A one-dimensional cluster A₂B₂ with contact forces

The real line holds two bosons A of mass 4 and two bosons B of mass 3. H = Σpᵢ²/2mᵢ + Σgᵢⱼδ(xᵢ − xⱼ) over six pairs (ħ = 1), where g(AA) = 1, g(AB) = −4 and g(BB) = −2. Is A₂B₂ stable, and where is the bottom E of its spectrum?

Decimal bounds, including those on the margin of stability, are rounded outwards (lower ones down, upper ones up). Percentages come from the printed bounds.

A pair of reduced mass μ has the cusp exp(−κ|x|), with κ = −μg: κ(AA) = −1 × 2 = −2, κ(AB) = 4 × 12/7 = 48/7 and κ(BB) = 2 × 3/2 = 3. So AB is bound at −½ × 48/7 × 4 = −96/7 and B₂ is bound at −½ × 3 × 2 = −3.

Hall–Post: the internal kinetic energy is the sum of the pairs' relative ones with weights (mᵢ + mⱼ)/14, and each weight divides that pair's energy. Dropping the AA repulsion leaves E ≥ −4 × (96/7)/(1/2) − 3/(3/7) = −817/7 ≥ −116.7143.

Barta: E is at least the least Hψ/ψ of any positive ψ. The product ψ of the six cusps cancels every δ, and decays in each gap at the rate a = Σκ of the pairs spanning it. With vᵢ = −∂ᵢ ln ψ/mᵢ, the four orderings up to reflection have
ordering | a | v | Hψ/ψ = −Σ½mv² | probability, rounded to sum to 1
AABB | 82/7, 192/7, 117/7 | −41/14, −55/14, 25/7, 39/7 | −1681/98 − 3025/98 − 1875/98 − 4563/98 = −796/7 | 0.2063
ABAB | 82/7, 103/7, 117/7 | −41/14, −1, −1/2, 39/7 | −1681/98 − 3/2 − 1/2 − 4563/98 = −460/7 | 0.3846
ABBA | 82/7, 103/7, 82/7 | −41/14, −1, 1, 41/14 | −1681/98 − 3/2 − 3/2 − 1681/98 = −1828/49 | 0.2743
BAAB | 117/7, 103/7, 117/7 | −39/7, 1/2, −1/2, 39/7 | −4563/98 − 1/2 − 1/2 − 4563/98 = −4612/49 | 0.1348
The least value, in AABB, proves E ≥ −796/7 ≥ −113.7143. The probabilities go as 1/Πa, halved for ABBA and BAAB with no separate mirror image, and averaging with their unrounded values gives E ≤ −71.6513.

The v need not be a gradient. Squaring ∂ᵢ + mᵢvᵢ proves E ≥ −max Σ½mv² whenever the separation speeds of two neighbours, before and after their exchange, add up to at least −2g: −2 for AA, 8 for AB and 4 for BB. The optimum rounds to this, with v reversed and negated in mirror images.
ordering | v | Σ½mv²
AABB | −2.29, −3.29, 2.71, 4.71 | 76.4287
ABAB | −3.79, −1.3, 0.7, 5.42 | 76.3078
ABBA | −4.28, −1, 1, 4.28 | 76.2736
BAAB | −5.01, 0.5, −0.5, 5.01 | 76.3003
In ABAB, for instance, AB has 2.49 + 5.51 = 8 with BAAB, BA has 2 + 6 = 8 with AABB and AB has 4.72 + 3.28 = 8 with ABBA. Hence E ≥ −76.4287.

For an upper bound, let the rate in a gap depend freely on the two groups that it separates: a = 13.8 for A–AB₂, 15.9 for B–A₂B, 25.4 for A₂–B₂ and 16.9 for AB–AB.
ordering | probability | v | Σ½mv² | contacts Σga
AABB | 0.2487 | −3.45, −2.9, 19/6, 5.3 | 97.80 | 13.8 − 101.6 − 31.8 = −119.6
ABAB | 0.3738 | −3.45, −31/30, 0.25, 5.3 | 67.67 | −55.2 − 67.6 − 63.6 = −186.4
ABBA | 0.2153 | −3.45, −31/30, 31/30, 3.45 | 50.81 | −55.2 − 33.8 − 55.2 = −144.2
BAAB | 0.1622 | −5.3, −0.25, 0.25, 5.3 | 84.52 | −63.6 + 16.9 − 63.6 = −110.3
The unrounded entries give E ≤ −74.0910, and sums of 3, 8 and 24 such functions, with identical particles told apart and then symmetrized, give −74.6603, −74.8267 and −74.9061 (0.82 s).

Against E ≤ −74.9061, relative gaps are 56% for Hall–Post, 52% for Barta and 1.9% for the unrounded v, whose bound is −76.3372 (7 ms). Dropping the AA repulsion lowers that to −82.069. Uncertified, the optimum's multipliers (and the trial state) give probability 0.353 (0.377) to ABAB, 0.302 (0.269) to AABB and 0.167 (0.193) to ABBA, the trial state's three likeliest orderings, while ⟨δ⟩ is 5.08 (5.82) for AA, 8.90 (8.78) for AB and 7.64 (7.58) for BB.

The same bound on the fragments gives thresholds of at least −38.3263 for A + AB₂, −192/7 for AB + AB, at least −27.1410 for B + A₂B and −3 for A₂ + B₂. So A₂B₂ is stable, by at least 36.5798, or about 49% of |E|.